XY star of five spins with a uniform cavity mode

With Pauli matrices X, Y, Z, and no cut-off on the quanta, whose energy is the unit,
H = h + a†a + gV(a + a†), g = 0.3,
h = 0.25(X₁ + X₂ + X₃ + X₄ + X₅) + 0.25(X₁X₂ + Y₁Y₂ + X₁X₃ + Y₁Y₃ + X₁X₄ + Y₁Y₄ + X₁X₅ + Y₁Y₅),
V = Z₁ + Z₂ + Z₃ + Z₄ + Z₅.
Enclose the lowest energy E.

Bounds are rounded outwards (lower ones down, upper ones up). Gaps come from the printed numbers.

h has the lowest level −1.9194. With |A|² = A†A, dropping |a + gV|² leaves h − 0.09V² ≥ −2.447, where
V² = 5 + 2(Z₁Z₂ + Z₁Z₃ + Z₁Z₄ + Z₁Z₅ + Z₂Z₃ + Z₂Z₄ + Z₂Z₅ + Z₃Z₄ + Z₃Z₅ + Z₄Z₅).
The bound ignores the commutators
C = [h, V] = −0.5i(Y₁ + Y₂ + Y₃ + Y₄ + Y₅),
D = [V, C] = −X₁ − X₂ − X₃ − X₄ − X₅,
C†C = 1.25 + 0.5(Y₁Y₂ + Y₁Y₃ + Y₁Y₄ + Y₁Y₅ + Y₂Y₃ + Y₂Y₄ + Y₂Y₅ + Y₃Y₄ + Y₃Y₅ + Y₄Y₅).

Eigenstates have ⟨[H, Va]⟩ = ⟨(C − V)a − gV²⟩ = 0. Adding cg times this and its adjoint turns the square into |a + g(1 − c)V − gcC|², and leaves h − g²[(1 + c²)V² − c(1 − c)D + c²C†C]. Its lowest level, a lower bound on E for any c, is at least −2.445 at c = 0.01, −2.444 at 0.02, −2.444 at 0.03, −2.444 at 0.05 and −2.453 at 0.1 (near the best of eleven values tried, 20 ms in all). For c = 0.03 the operator is
h − 0.090081V² + 0.002619D − 0.000081C†C = −0.45050625 + 0.247381(X₁ + X₂ + X₃ + X₄ + X₅) + 0.25(X₁X₂ + X₁X₃ + X₁X₄ + X₁X₅) + 0.2499595(Y₁Y₂ + Y₁Y₃ + Y₁Y₄ + Y₁Y₅) − 0.180162(Z₁Z₂ + Z₁Z₃ + Z₁Z₄ + Z₁Z₅ + Z₂Z₃ + Z₂Z₄ + Z₂Z₅ + Z₃Z₄ + Z₃Z₅ + Z₄Z₅) − 0.0000405(Y₂Y₃ + Y₂Y₄ + Y₂Y₅ + Y₃Y₄ + Y₃Y₅ + Y₄Y₅).

The adiabatic bound works with the coordinate q = (a + a†)/2 instead. The zero-point energy of an oscillator of frequency κ gives a†a ≥ (1 − κ²)q² − (1 − κ)/2, and what is left can be minimized at each q. The lowest level of h + 0.6qV is concave in q, so it lies above its chords, and its slope is at most 3 in size. At q = 0, ±0.25, …, ±1.75 it is at least −1.92, −2.017, −2.283, −2.678, −3.235, −3.918, −4.637, −5.368. With κ = 0.1 the worst piece is −0.323 − 2.876q + 0.99q² − 0.45, at q ≈ 1.453, so E ≥ −2.862. A finer and wider grid gives −2.861 at κ = 0.1, and a coherent state at q = 1.4375 gives E ≤ −2.388.

Ritz gives −2.080 with 1 quantum, −2.160 with 2, −2.308 with 4 and −2.4107 with 8. From below, E ≥ x if every 32×32 pivot Fₙ = h + n − x − (n + 1)g²VFₙ₊₁⁻¹V is positive, where a completed square shows Fₙ ≥ n/2 for large n. With that and Ritz at 21 quanta, E is in [−2.4125533, −2.4125532] (80 ms). Relative to the shift from h's level (≈ 0.493) the gaps are 7.0% (square), 6.4% (commutator) and 91% (adiabatic).

uncertified means | h | V² | D | C†C
lowest level at c = 0 | −0.64 | 20.07 | 1.66 | 1.17
at c = 0.03 | −0.62 | 20.24 | 1.63 | 1.18
Ritz state, with ⟨a†a⟩ ≈ 1.9 | −0.45 | 21.97 | 1.33 | 1.21

As g varies, with the lower bounds on the left:
g | square | commutator (c) | adiabatic (κ) | E | coherent state
0.075 | −1.934 | −1.932 (0.25) | −1.945 (0.95) | [−1.929, −1.928] | −1.919
0.15 | −1.982 | −1.974 (0.2) | −2.030 (0.8) | [−1.960, −1.959] | −1.919
0.225 | −2.081 | −2.067 (0.2) | −2.200 (0.5) | [−2.030, −2.029] | −1.919
0.3 | −2.447 | −2.444 (0.03) | −2.861 (0.1) | [−2.413, −2.412] | −2.388
0.45 | −5.144 | −5.143 (0.01) | −5.616 (0.05) | [−5.131, −5.130] | −5.127
0.6 | −9.049 | −9.048 (0.01) | −9.537 (0.05) | [−9.041, −9.040] | −9.039